Two equal rooms joined by two doors

The hard box 0 < x < 12, 0 < y < 11 has a thin hard wall at x = 6, open for 0 < y < 1 and 5 < y < 11. Bound the lowest levels of the continuum −∇².

Bounds, including those on the lowest level's shift, are rounded outwards (lower ones down, upper ones up). Gaps and the shift come from the printed numbers.

Without the wall, the first levels are 265π²/17424 = 0.1501 and 157π²/4356 = 0.355723. With the doors shut, the first is 157π²/4356 = 0.355723. At energy E, the mode sin qy with q = mπ/11 has κ = √(q² − E), and with unit value at the wall and zero at both ends, its slope drops there by D = 2κ coth 6κ.

Weinstein's method lowers the levels by relaxing ψ = 0 on the wall to the single condition ∫gψ dy = 0. Take g = −1 on (1, 1.25), 2 on (1.25, 4.75) and 12 on (4.75, 5), so that G = ∫g sin qy dy = [−cos(q) + 3 cos(5q/4) + 10 cos(19q/4) − 12 cos(5q)]/q. At E = 0.23:

m | κ | D | G | G²/D ≤
1 | 0.38527i | −0.7047 | 7.9455 | −89.58
2 | 0.3103 | 0.6513 | 6.729 | 69.53
3 | 0.7100 | 1.421 | −0.263 | 0.05
4 | 1.037 | 2.074 | −3.094 | 4.62
5 | 1.345 | 2.690 | 0.097 | 0.01
6 | 1.645 | 3.290 | 2.078 | 1.32
7 | 1.941 | 3.882 | −0.933 | 0.23
8 | 2.234 | 4.468 | −3.778 | 3.20
9 | 2.5253 | 5.051 | −1.671 | 0.56
10 | 2.8154 | 5.631 | 1.871 | 0.63

The later terms add at most 8.46, for a total of at most −0.97. A negative total means that the constraint removes the one level below E, so λ₁ ≥ 0.23. From above, let ψ solve −∇²ψ = Eψ in each room. Across the doors it is piecewise linear, with 0 at the ends and 0 at 0.5, 2 at 5.5 and 3 at 8. Its transform is F = [−4 sin(5q) + 18/5 sin(11q/2) + 7/5 sin(8q)]/q². At E = 0.24:

m | κ | D | F | F²D ≤
1 | 0.39804i | −0.8488 | 8.567 | −62.29
2 | 0.2937 | 0.6231 | −7.701 | 36.96
3 | 0.7029 | 1.406 | 1.084 | 1.66
4 | 1.032 | 2.064 | 1.959 | 7.93
5 | 1.3413 | 2.683 | −0.342 | 0.32
6 | 1.642 | 3.284 | −0.596 | 1.17
7 | 1.938 | 3.876 | −0.458 | 0.82
8 | 2.23166 | 4.4633 | 0.55201 | 1.37
9 | 2.5233 | 5.047 | 0.584 | 1.73
10 | 2.8137 | 5.627 | −0.615 | 2.13

The later terms add at most 7.68, for a total of at most −0.52. This has the sign of ∫|∇ψ|² − Eψ², so λ₁ ≤ 0.24. With several functions of each kind the sums become matrices, whose negative eigenvalues count the levels. The first row below starts afresh, with a constant g on each piece of wall and a single hat function in each door, and later rows subdivide these, most finely near the wall's tips. Levels that the first row already fixes to within 0.05% are left out.

functions g, ψ | λ₁ | λ₃ | λ₅ | λ₁'s gap/shift | time
1, 2 | 0.214 to 0.256 | 0.5053 to 0.5120 | 0.770 to 0.833 | 35% | 70 ms
6, 5 | 0.2336 to 0.2387 | 0.5058 to 0.5111 | 0.8178 to 0.8233 | 4.2% | 90 ms
12, 12 | 0.23456 to 0.23546 | 0.5059 to 0.5067 | 0.8186 to 0.8197 | 0.75% | 0.2 s
22, 27 | 0.23482 to 0.23493 | 0.5060 to 0.5061 | 0.8189 to 0.8191 | 0.091% | 0.3 s

The shift of λ₁ from the shut room is 0.1207 to 0.1210, and the table divides by the first. This shift is also the splitting from the lowest odd state, since that ignores the doors.